Euler–Rayleigh sums for a confined well in four dimensions

(a) A particle in four dimensions is kept in r < 1, with ∂ψ/∂n = −ψ at r = 1. It has H = p² − λv, with ħ = 1 and v = 1/r. Enclose the coupling λ₁ above which it has a negative level. Also bound the next such coupling λ₂ with the same symmetry.
(b) Enclose the coupling λ₁ above which it has a negative level with angular momentum ℓ = 1. The rest is as in (a).
(c) Enclose the coupling λ₁ above which it has a negative level with angular momentum ℓ = 3. The rest is as in (a).

Bounds are rounded outwards (lower ones down, upper ones up). Gaps and percentages come from the rounded numbers as printed.

(a) The lowest state f is radial. Here ∇²f = f″ + 3f′/r, with weight r³. The wall sets f′(1) = −f(1). The regular solution of −∇²f = λvf is Σ(−λ)ᵏfₖ, with f₀ = 1, and each rⁿ in vfₖ puts rⁿ⁺²/((n + 2)(n + 4)) into fₖ₊₁. With cₖ = fₖ(1) + fₖ′(1), Σ(−λ)ᵏcₖ is entire of order ½ and equals Π(1 − λ/λⱼ). Newton's identities give sₖ = Σλⱼ⁻ᵏ, and sₖ^(−1/k) < λ₁ < sₖ₋₁/sₖ.

Order 1:
  f₁ = r/3
  c₁ = 2/3
  s₁ = c₁ = 2/3
so λ₁ ≥ 1.5.

Order 2:
  f₂ = r²/24
  c₂ = 1/8
  s₂ = c₁s₁ − 2c₂ = 4/9 − 1/4 = 7/36
so λ₁ ≥ 2.267 and λ₁ ≤ 3.429.

Order 3:
  f₃ = r³/360
  c₃ = 1/90
  s₃ = c₁s₂ − c₂s₁ + 3c₃ = 7/54 − 1/12 + 1/30 = 43/540
so λ₁ ≥ 2.3243 and λ₁ ≤ 2.4419.

Order 4:
  f₄ = r⁴/8640
  c₄ = 1/1728
  s₄ = c₁s₃ − c₂s₂ + c₃s₁ − 4c₄ = 43/810 − 7/288 + 1/135 − 1/432 = 439/12960
so λ₁ ≥ 2.3309 and λ₁ ≤ 2.3508.

Order 5:
  f₅ = r⁵/302400
  c₅ = 1/50400
  s₅ = c₁s₄ − c₂s₃ + c₃s₂ − c₄s₁ + 5c₅ = 439/19440 − 43/4320 + 7/3240 − 1/2592 + 1/10080 = 3947/272160
so λ₁ ≥ 2.3319 and λ₁ ≤ 2.3357.

So 2.3319 ≤ λ₁ ≤ 2.3357, a gap of 0.16% of λ₁ itself. Numerically (uncertified) λ₁ ≈ 2.33209. On the same scale the lower bounds 1.5000, 2.2670, 2.3243, 2.3309 and 2.3319 miss it by 36%, 2.8%, 0.33%, 0.051% and 0.0081%, and the upper bounds 3.4290, 2.4419, 2.3508 and 2.3357 by 47%, 4.7%, 0.80% and 0.15%.

Removing the first term from s₃, which works best, gives λ₂ ≥ (43/540 − 1/2.3357³)^(−1/3) ≥ 9.5, against about 11.2 (uncertified).

(b) Writing ψ = rYf(r), with Y a spherical harmonic, makes f a radial function in 6 dimensions, with ∇²f = f″ + 5f′/r and weight r⁵. The wall sets f′(1) = −2f(1). The regular solution of −∇²f = λvf is Σ(−λ)ᵏfₖ, with f₀ = 1, and each rⁿ in vfₖ puts rⁿ⁺²/((n + 2)(n + 6)) into fₖ₊₁. With cₖ = fₖ(1) + fₖ′(1)/2, Σ(−λ)ᵏcₖ is entire of order ½ and equals Π(1 − λ/λⱼ).

Order 1:
  f₁ = r/5
  c₁ = 3/10
  s₁ = c₁ = 3/10
so λ₁ ≥ 3.33.

Order 2:
  f₂ = r²/60
  c₂ = 1/30
  s₂ = c₁s₁ − 2c₂ = 9/100 − 1/15 = 7/300
so λ₁ ≥ 6.54 and λ₁ ≤ 12.86.

Order 3:
  f₃ = r³/1260
  c₃ = 1/504
  s₃ = c₁s₂ − c₂s₁ + 3c₃ = 7/1000 − 1/100 + 1/168 = 31/10500
so λ₁ ≥ 6.97 and λ₁ ≤ 7.904.

Order 4:
  f₄ = r⁴/40320
  c₄ = 1/13440
  s₄ = c₁s₃ − c₂s₂ + c₃s₁ − 4c₄ = 31/35000 − 7/9000 + 1/1680 − 1/3360 = 73/180000
so λ₁ ≥ 7.046 and λ₁ ≤ 7.28.

Order 5:
  f₅ = r⁵/1814400
  c₅ = 1/518400
  s₅ = c₁s₄ − c₂s₃ + c₃s₂ − c₄s₁ + 5c₅ = 73/600000 − 31/315000 + 1/21600 − 1/44800 + 1/103680 = 12899/226800000
so λ₁ ≥ 7.0634 and λ₁ ≤ 7.1308.

So 7.0634 ≤ λ₁ ≤ 7.1308, a gap of 0.95% of λ₁ itself. Numerically (uncertified) λ₁ ≈ 7.06909. On the same scale the lower bounds 3.3300, 6.5400, 6.9700, 7.0460 and 7.0634 miss it by 53%, 7.5%, 1.4%, 0.33% and 0.080%, and the upper bounds 12.8600, 7.9040, 7.2800 and 7.1308 by 82%, 12%, 3.0% and 0.87%.

Removing the first term from s₃, which works best, gives λ₂ ≥ (31/10500 − 1/7.1308³)^(−1/3) ≥ 17.2, against about 21.5 (uncertified).

(c) Writing ψ = r³Yf(r), with Y a spherical harmonic, makes f a radial function in 10 dimensions, with ∇²f = f″ + 9f′/r and weight r⁹. The wall sets f′(1) = −4f(1). The regular solution of −∇²f = λvf is Σ(−λ)ᵏfₖ, with f₀ = 1, and each rⁿ in vfₖ puts rⁿ⁺²/((n + 2)(n + 10)) into fₖ₊₁. With cₖ = fₖ(1) + fₖ′(1)/4, Σ(−λ)ᵏcₖ is entire of order ½ and equals Π(1 − λ/λⱼ).

Order 1:
  f₁ = r/9
  c₁ = 5/36
  s₁ = c₁ = 5/36
so λ₁ ≥ 7.2.

Order 2:
  f₂ = r²/180
  c₂ = 1/120
  s₂ = c₁s₁ − 2c₂ = 25/1296 − 1/60 = 17/6480
so λ₁ ≥ 19.5 and λ₁ ≤ 53.

Order 3:
  f₃ = r³/5940
  c₃ = 7/23760
  s₃ = c₁s₂ − c₂s₁ + 3c₃ = 17/46656 − 1/864 + 7/7920 = 233/2566080
so λ₁ ≥ 22.2 and λ₁ ≤ 28.9.

Order 4:
  f₄ = r⁴/285120
  c₄ = 1/142560
  s₄ = c₁s₃ − c₂s₂ + c₃s₁ − 4c₄ = 233/18475776 − 17/777600 + 7/171072 − 1/35640 = 1667/461894400
so λ₁ ≥ 22.94 and λ₁ ≤ 25.16.

So 22.94 ≤ λ₁ ≤ 25.16, a gap of 9.5% of λ₁ itself. Numerically (uncertified) λ₁ ≈ 23.268. On the same scale the lower bounds 7.20, 19.50, 22.20 and 22.94 miss it by 69%, 16%, 4.6% and 1.4%, and the upper bounds 53.00, 28.90 and 25.16 by 128%, 24% and 8.1%.

Removing the first term from s₃, which works best, gives λ₂ ≥ (233/2566080 − 1/25.16³)^(−1/3) ≥ 32.9, against about 49.8 (uncertified).